Density-matrix bounds for NaSH as Na–S–H bends, (6e, 8o)

The model geometry is Cs, with these bond lengths in Å: Na–S 2.47; S–H 1.35. Angle: H–S–Na 93°. From there the angle Na–S–H is set to θ = 75°, 90°, 105°, 120°, 135°, 150°, 165° and 180°. At each point H is the Coulomb Hamiltonian of 6 electrons in the 8 natural orbitals of a ¹A′ CASSCF/cc-pVDZ solution, with 11 inner orbitals (9 a′, 2 a″) kept full. This finite model is defined by its integrals in double precision, and its lower bounds say nothing about the continuum.

Orbitals at 90° (Cs labels; main atomic weights; outer means beyond the valence shells):
1 (a″): S 3pπ
2 (a′): σ(Na–S, S–H); S 3p 72%, H 1s 19%
3 (a′): σ(S–H); S 3p 69%, H 1s 20%
4 (a′): σ*(S–H); H 1s 44%, S 3p 39%
5 (a″), 6 (a′), 7 (a′), 8 (a′): outer S d

E(θ) is H's lowest singlet eigenvalue, in millihartree (mEh) from −560.002 hartree. The correlation energy will mean its depth below the restricted Hartree–Fock solution of H that is reached from Φ, the closed-shell determinant of these orbitals with most weight in that state. How do the lower bounds hold up along this path, and do MP2 or coupled cluster fall below them?

Energy bounds are rounded outwards (lower ones down, upper ones up), and MP2, CCSD and CCSD(T) energies towards E. The bounds' gaps, and the percentages that follow, come from the printed numbers.

⟨H⟩ is linear in the one- and two-electron density matrices (the moments), so its minimum under conditions that every state obeys is a lower bound, here certified in interval arithmetic. The minimizing moments are called the optimum. With annihilators a, occupations n = a†a and their total N, ⟨B†B⟩ ≥ 0 for any linear combination B of monomials aa (D), a†a† (Q) or a†a (G). For aaa (T1) or a†aa (T2), the three-electron terms cancel in ⟨B†B + BB†⟩ ≥ 0. The moments are spin-invariant, and obey the sum rules ⟨X(N − 6)⟩ = ⟨XS_z⟩ = 0 for X = 1 or a†a.

Full CI gives the trial state Ψ (¹A′), which is numerically exact, so the gaps below are the lower bounds' own slack.
θ | natural occupations | weight of Φ | correlation energy | E ≤
75° | 1.98 1.97 1.96 0.03 0.02 0.02 0.01 0.01 | 0.96 | 69.6 | −67.553
90° | 1.98 1.97 1.97 0.03 0.02 0.02 0.01 0.01 | 0.96 | 69.3 | −69.594
105° | 1.98 1.97 1.97 0.03 0.02 0.02 0.01 0.01 | 0.96 | 68.9 | −68.988
120° | 1.98 1.97 1.97 0.03 0.02 0.02 0.01 0.01 | 0.96 | 68.4 | −66.387
135° | 1.98 1.97 1.97 0.03 0.02 0.02 0.01 0.01 | 0.96 | 67.9 | −62.567
150° | 1.98 1.97 1.97 0.03 0.02 0.01 0.01 0.01 | 0.96 | 67.2 | −58.465
165° | 1.98 1.97 1.97 0.03 0.01 0.01 0.01 0.01 | 0.96 | 66.5 | −55.082
180° | 1.98 1.97 1.97 0.03 0.01 0.01 0.01 0.01 | 0.96 | 66.0 | −53.488

Lower bounds, with each gap as a share of the correlation energy:
θ | DQ | DQG | DQG+T1 | DQG+T1+T2
75° | −307 (344%) | −78.39 (16%) | −72.78 (7.5%) | −67.720 (0.24%)
90° | −304 (338%) | −80.38 (16%) | −74.85 (7.6%) | −69.755 (0.23%)
105° | −298 (332%) | −79.68 (16%) | −74.28 (7.7%) | −69.143 (0.22%)
120° | −291 (328%) | −76.97 (15%) | −71.71 (7.8%) | −66.537 (0.22%)
135° | −283 (325%) | −73.05 (15%) | −67.93 (7.9%) | −62.713 (0.22%)
150° | −276 (324%) | −68.84 (15%) | −63.84 (8.0%) | −58.607 (0.21%)
165° | −268 (320%) | −65.24 (15%) | −60.41 (8.0%) | −55.218 (0.20%)
180° | −262 (316%) | −63.04 (14%) | −58.70 (7.9%) | −53.615 (0.19%)
mean seconds | 0.2 | 0.3 | 0.8 | 5.6

Next is the DQG optimum, uncertified. An eigenvalue is the least value of a condition's mean square over B with coefficients of norm 1 (– if above −10⁻⁵).
θ | DQG gap | largest difference from Ψ's occupations | T1 eigenvalue | T2 eigenvalue | gap closed by T1
75° | 10.837 | 0.0090 | −0.0067 | −0.011 | 52%
90° | 10.786 | 0.0088 | −0.0066 | −0.011 | 51%
105° | 10.692 | 0.0085 | −0.0063 | −0.011 | 51%
120° | 10.583 | 0.0081 | −0.0061 | −0.010 | 50%
135° | 10.483 | 0.0077 | −0.0059 | −0.0097 | 49%
150° | 10.375 | 0.0076 | −0.0058 | −0.0095 | 48%
165° | 10.158 | 0.0074 | −0.0057 | −0.0093 | 48%
180° | 9.552 | 0.0070 | −0.0056 | −0.0089 | 45%

At 75°, where the DQG gap is largest in mEh, Ψ has the leading weights |22200000⟩ 0.957, |22020000⟩ 0.0057, |20220000⟩ 0.0030 (digits are occupations of that point's natural orbitals, in order). The DQG optimum violates T2, for example on orbitals 1 [S 3pπ], 2 [σ(Na–S, S–H)], 3 [σ(S–H)], 4 [σ*(S–H)] and 5, 7 [outer S d]. Take B₁ = a†₃↓a₇↑a₅↑, B₂ = a†₁↓a₇↑a₄↑, B₃ = a†₇↓a₇↑a₁↑ and B₄ = a†₅↓a₇↑a₂↑ (braces are anticommutators).
rounded mean of | Ψ | DQG
{B₁†, B₁} = (1−n₃↓)n₅↑n₇↑ + n₃↓(1−n₅↑)(1−n₇↑) = n₃↓ − n₃↓n₅↑ − n₃↓n₇↑ + n₅↑n₇↑ | 0.9709 | 0.9744
{B₂†, B₂} = (1−n₁↓)n₄↑n₇↑ + n₁↓(1−n₄↑)(1−n₇↑) | 0.9703 | 0.9725
{B₃†, B₃} = n₁↑n₇↑(1−n₇↓) + (1−n₁↑)(1−n₇↑)n₇↓ | 0.0035 | 0.0028
{B₄†, B₄} = n₂↑(1−n₅↓)n₇↑ + (1−n₂↑)n₅↓(1−n₇↑) | 0.0036 | 0.0020
{B₁†, B₂} = −[n₇↑ + (1−n₇↑)]a†₁↓a†₅↑a₄↑a₃↓ = −a†₁↓a†₅↑a₄↑a₃↓ | −0.0006 | 0.0001
{B₁†, B₃} = −[n₇↑ + (1−n₇↑)]a†₅↑a†₇↓a₃↓a₁↑ = −a†₅↑a†₇↓a₃↓a₁↑ | −0.0150 | −0.0283
{B₁†, B₄} = −[n₇↑ + (1−n₇↑)]a†₅↑a†₅↓a₃↓a₂↑ = −a†₅↑a†₅↓a₃↓a₂↑ | 0.0204 | 0.0333
{B₂†, B₃} = −[n₇↑ + (1−n₇↑)]a†₄↑a†₇↓a₁↓a₁↑ = −a†₄↑a†₇↓a₁↓a₁↑ | 0.0156 | 0.0263
{B₂†, B₄} = [n₇↑ + (1−n₇↑)]a†₄↑a†₅↓a₂↑a₁↓ = a†₄↑a†₅↓a₂↑a₁↓ | −0.0244 | −0.0344
{B₃†, B₄} = −[n₇↑ + (1−n₇↑)]a†₁↑a†₅↓a₇↓a₂↑ = −a†₁↑a†₅↓a₇↓a₂↑ | −0.0002 | 0.0004
For B = B₁ − B₂ + 9B₃ − 13B₄, the last column gives ⟨B†B + BB†⟩ = 0.9744 + 0.9725 + 81×0.0028 + 169×0.0020 − 2×0.0001 − 18×0.0283 − 26×0.0333 − 18×0.0263 − 26×0.0344 − 234×0.0004 = −0.3251, against 1.1655 in Ψ. Alone, this 4×4 block gives E ≥ −78.26, closing 1.2% of the gap.

That optimum also violates T1, for example on orbitals 1 [S 3pπ], 2 [σ(Na–S, S–H)], 4 [σ*(S–H)] and 5, 7 [outer S d]. Take B₁ = a₇↑a₅↓a₄↑ and B₂ = a₇↑a₂↑a₁↓.
rounded mean of | Ψ | DQG
{B₁†, B₁} = n₄↑n₅↓n₇↑ + (1−n₄↑)(1−n₅↓)(1−n₇↑) = 1 − n₄↑ − n₅↓ − n₇↑ + n₄↑n₅↓ + n₄↑n₇↑ + n₅↓n₇↑ | 0.9706 | 0.9727
{B₂†, B₂} = n₁↓n₂↑n₇↑ + (1−n₁↓)(1−n₂↑)(1−n₇↑) | 0.0024 | −0.0002
{B₁†, B₂} = [n₇↑ + (1−n₇↑)]a†₄↑a†₅↓a₂↑a₁↓ = a†₄↑a†₅↓a₂↑a₁↓ | −0.0244 | −0.0344
The last column's −0.0002 for B₂ is already impossible, and the cross term makes it worse. For B = B₁ + 17B₂, ⟨B†B + BB†⟩ = 0.9727 − 289×0.0002 − 34×0.0344 = −0.2547, against 0.8346 in Ψ. Alone, this 2×2 block gives E ≥ −78.34, closing 0.5% of the gap.

At 90°, Ψ has the leading weights |22200000⟩ 0.958, |22020000⟩ 0.0058, |21110010⟩ 0.0030. The DQG optimum violates T1, for example on orbitals 1 [S 3pπ], 2 [σ(Na–S, S–H)], 3 [σ(S–H)] and 5, 7 [outer S d]. Take B₁ = a₅↑a₃↑a₂↑ and B₂ = a₇↑a₂↑a₁↑.
rounded mean of | Ψ | DQG
{B₁†, B₁} = n₂↑n₃↑n₅↑ + (1−n₂↑)(1−n₃↑)(1−n₅↑) = 1 − n₂↑ − n₃↑ − n₅↑ + n₂↑n₃↑ + n₂↑n₅↑ + n₃↑n₅↑ | 0.0056 | 0.0066
{B₂†, B₂} = n₁↑n₂↑n₇↑ + (1−n₁↑)(1−n₂↑)(1−n₇↑) | 0.0014 | −0.0004
{B₁†, B₂} = −[n₂↑ + (1−n₂↑)]a†₃↑a†₅↑a₇↑a₁↑ = −a†₃↑a†₅↑a₇↑a₁↑ | 0.0018 | 0.0032
The last column's −0.0004 for B₂ is already impossible, and the cross term makes it worse. For B = B₁ − 2B₂, ⟨B†B + BB†⟩ = 0.0066 − 4×0.0004 − 4×0.0032 = −0.0078, against 0.0040 in Ψ. Alone, this 2×2 block gives E ≥ −80.27, closing 1.0% of the gap.

That optimum also violates T2, for example on orbitals 2 [σ(Na–S, S–H)], 4 [σ*(S–H)] and 6, 7 [outer S d]. Take B₁ = a†₄↑a₇↑a₂↑ and B₂ = a†₆↑a₇↑a₂↑.
rounded mean of | Ψ | DQG
{B₁†, B₁} = n₂↑(1−n₄↑)n₇↑ + (1−n₂↑)n₄↑(1−n₇↑) = n₄↑ − n₂↑n₄↑ + n₂↑n₇↑ − n₄↑n₇↑ | 0.0084 | 0.0067
{B₂†, B₂} = n₂↑(1−n₆↑)n₇↑ + (1−n₂↑)n₆↑(1−n₇↑) | 0.0048 | 0.0021
{B₁†, B₂} = −[n₂↑n₇↑ − (1−n₂↑)(1−n₇↑)]a†₆↑a₄↑ = (1 − n₂↑ − n₇↑)a†₆↑a₄↑ | −0.0019 | −0.0043
In the last column the cross term's size exceeds the Cauchy–Schwarz limit √(0.0067×0.0021) = 0.0038. For B = B₁ + 2B₂, ⟨B†B + BB†⟩ = 0.0067 + 4×0.0021 − 4×0.0043 = −0.0021, against 0.0200 in Ψ. Alone, this 2×2 block gains next to nothing.

At 180°, Ψ has the leading weights |22200000⟩ 0.962, |22020000⟩ 0.0095, |11201100⟩ 0.0039. The DQG optimum violates T1, for example on orbitals 1, 2 [S 3pπ], 3 [σ(S–H)] and 6, 7 [outer S d]. Take B₁ = a₆↑a₃↑a₂↑ and B₂ = a₇↑a₂↑a₁↑.
rounded mean of | Ψ | DQG
{B₁†, B₁} = n₂↑n₃↑n₆↑ + (1−n₂↑)(1−n₃↑)(1−n₆↑) = 1 − n₂↑ − n₃↑ − n₆↑ + n₂↑n₃↑ + n₂↑n₆↑ + n₃↑n₆↑ | 0.0042 | 0.0059
{B₂†, B₂} = n₁↑n₂↑n₇↑ + (1−n₁↑)(1−n₂↑)(1−n₇↑) | 0.0031 | 0.0010
{B₁†, B₂} = −[n₂↑ + (1−n₂↑)]a†₃↑a†₆↑a₇↑a₁↑ = −a†₃↑a†₆↑a₇↑a₁↑ | −0.0023 | −0.0040
In the last column the cross term's size exceeds the Cauchy–Schwarz limit √(0.0059×0.0010) = 0.0024. For B = B₁ + 2B₂, ⟨B†B + BB†⟩ = 0.0059 + 4×0.0010 − 4×0.0040 = −0.0061, against 0.0074 in Ψ. Alone, this 2×2 block gives E ≥ −62.96, closing 0.8% of the gap.

MP2, CCSD (iterated from the CISD amplitudes) and CCSD(T) are floating-point values for the same H, on the restricted Hartree–Fock solution that Φ relaxes to.
θ | HOMO–LUMO gap (hartree) | MP2 | CCSD | CCSD(T)
75° | 0.72 | −54.7 | −67.12 | −67.391
90° | 0.72 | −56.5 | −69.17 | −69.437
105° | 0.72 | −55.8 | −68.58 | −68.837
120° | 0.72 | −53.2 | −65.99 | −66.243
135° | 0.71 | −49.3 | −62.18 | −62.428
150° | 0.71 | −45.3 | −58.09 | −58.332
165° | 0.71 | −42.0 | −54.72 | −54.955
180° | 0.71 | −40.7 | −53.16 | −53.373
All the values shown lie above the upper bounds, and so above E.

One point's lower bound and another's upper bound enclose E(180°) − E(90°), which the trial energies put at 16.106.
conditions | at least | at most | width over that
DQG | −63.04 − (−69.594) = 6.554 | −53.488 − (−80.38) = 26.892 | 126%
DQG+T1 | −58.70 − (−69.594) = 10.894 | −53.488 − (−74.85) = 21.362 | 65%
DQG+T1+T2 | −53.615 − (−69.594) = 15.979 | −53.488 − (−69.755) = 16.267 | 1.8%
DQG+T1+T2 proves that 90° is the lowest of these points in this orbital space, whereas DQG+T1 cannot rule out 75°, 105° or 120°.